Four spin-½ fermions on a ring with two barriers

Four spin-½ fermions (ħ = m = 1) move in the continuum on a ring of circumference 12, with −6 ≤ x ≤ 6, in the potential v(x) = 2χ[−3.25, −2.75] + 0.2χ[2.5, 3.5], where χ is 1 on its interval and 0 elsewhere. They have the Gaussian repulsion w(r) = 4 exp(−4r²) along the chord r = (12/π)|sin(πΔx/12)|. E is the lowest singlet without flux. What does a flux Φ of half a quantum do?

Bounds, including those on one-particle levels, are rounded outwards (lower ones down, upper ones up). Gaps come from the printed numbers.

The lowest one-particle levels are:
Φ | orbital | free wavenumber | energy to first order in v | certified at least
0 | 1 | 0 | 0 + 0.100 | 0.050
0 | 2, 3 | ±(1/6)π | 0.137 + 0.100 ± 0.098 | 0.138, 0.272
0 | 4, 5 | ±(1/3)π | 0.548 + 0.100 ± 0.093 | 0.554, 0.721
0 | 6, 7 | ±(1/2)π | 1.234 + 0.100 ± 0.086 | 1.247, 1.420
½ | 1, 2 | ±(1/12)π | 0.034 + 0.100 ± 0.067 | 0.062, 0.107
½ | 3, 4 | ±(1/4)π | 0.308 + 0.100 ± 0.066 | 0.342, 0.439
Dropping w gives E ≥ 2 × 0.050 + 2 × 0.138 = 0.376.

A preliminary trial state gives E ≤ 1.03. Bazley's inequality w ≥ P[P(w + c)⁻¹P]⁻¹P − c holds for any projection P and shift c > 0. If P keeps the orbital products with energy under the cutoff 1.03 + 6c, all others stay at or above 1.03, and a finite matrix gives the bound. Projected singly, the pairs in the orbitals (1,1,2,2), even or odd under exchange, would trade means for harmonic means:
pair | number | ⟨w⟩ | 1/⟨1/(w + 0.05)⟩ − 0.05
(1,1) even | 1 | 0.350 | 0.013
(1,2) odd | 3 | 0.3395 − 0.3362 ≈ 0.0033 | 0.0003
(1,2) even | 1 | 0.3395 + 0.3362 ≈ 0.6757 | 0.0307
(2,2) even | 1 | 0.437 | 0.016
First order is about 0.376 + 0.350 + 3 × 0.0033 + 0.6757 + 0.437 ≈ 1.849. The cutoff 1.33 keeps 23 singlets and gives 0.477. The best trial state's main configurations in the first eight orbitals have these uncertified weights.
orbitals | energy | in that matrix's lowest state | in the best trial state
(1,1,2,2) | 2 × 0.050 + 2 × 0.138 = 0.376 | 0.9908 | 0.5241
(2,2,3,3) | 2 × 0.138 + 2 × 0.272 = 0.820 | 0.0010 | 0.1115
(1,2,3,4) | 0.050 + 0.138 + 0.272 + 0.554 = 1.014 | 0.0023 | 0.1101
(1,2,2,5) | 0.050 + 2 × 0.138 + 0.721 = 1.047 | 0.0009 | 0.0559
(1,1,4,4) | 2 × 0.050 + 2 × 0.554 = 1.208 | 0.0006 | 0.0346
(1,1,2,6) | 2 × 0.050 + 0.138 + 1.247 = 1.485 | left out | 0.0215
(1,2,2,3) | 0.050 + 2 × 0.138 + 0.272 = 0.598 | under 0.0001 | 0.0211
all others | – | 0.0044 | 0.1212

Rayleigh–Ritz gives upper bounds, and gaps are relative to w's effect, 0.599.
c | cutoff | states | lower | upper | gap | time
0.05 | 1.33 | 23 | 0.47 | 1.17 | 117% | 50 ms
0.2 | 2.23 | 78 | 0.67 | 1.03 | 60% | 70 ms
0.5 | 4.03 | 291 | 0.84 | 0.99 | 25% | 0.15 s
1 | 7.03 | 955 | 0.924 | 0.975 | 8.5% | 0.70 s
At the fixed cutoff 4.03, c = 0.025 gives 0.56, c = 0.25 gives 0.78, c = 0.5 gives 0.84 and c = 0.55 gives only the omitted states' 4.03 − 6 × 0.55 = 0.73. Altogether 0.924 ≤ E ≤ 0.975.

The same method encloses the other states.
state | bound without w | main orbitals and weight | lower | upper | minus E
lowest triplet at Φ = 0 | 0.510 | (1,1,2,3), 68% | 0.913 | 0.960 | [−0.062, 0.036]
lowest quintet at Φ = 0 | 1.014 | (1,2,3,4), 99% | 1.0842 | 1.0936 | [0.1092, 0.1696]
lowest singlet at Φ = ½ | 0.338 | (1,1,2,2), 62% | 0.870 | 0.925 | [−0.105, 0.001]
lowest triplet at Φ = ½ | 0.573 | (1,2,2,3), 41% | 0.970 | 1.011 | [−0.005, 0.087]
lowest quintet at Φ = ½ | 0.950 | (1,2,3,4), 99% | 1.0238 | 1.0338 | [0.0488, 0.1098]
These enclosures do not resolve the ground state's shift. The ground state is a triplet or singlet at Φ = 0 and a singlet at Φ = ½.

Other repulsions give:
w | ground state at Φ = 0 | at Φ = ½ | shift
0.4 exp(−4r²) | singlet [0.499, 0.511] | singlet [0.452, 0.464] | [−0.059, −0.035]
exp(−4r²) | singlet [0.622, 0.662] | singlet [0.566, 0.608] | [−0.096, −0.014]
2 exp(−4r²) | singlet or triplet [0.752, 0.823] | singlet [0.696, 0.766] | [−0.127, 0.014]
6 exp(−4r²) | triplet or singlet [0.947, 1.034] | singlet or triplet [0.917, 1.014] | [−0.117, 0.067]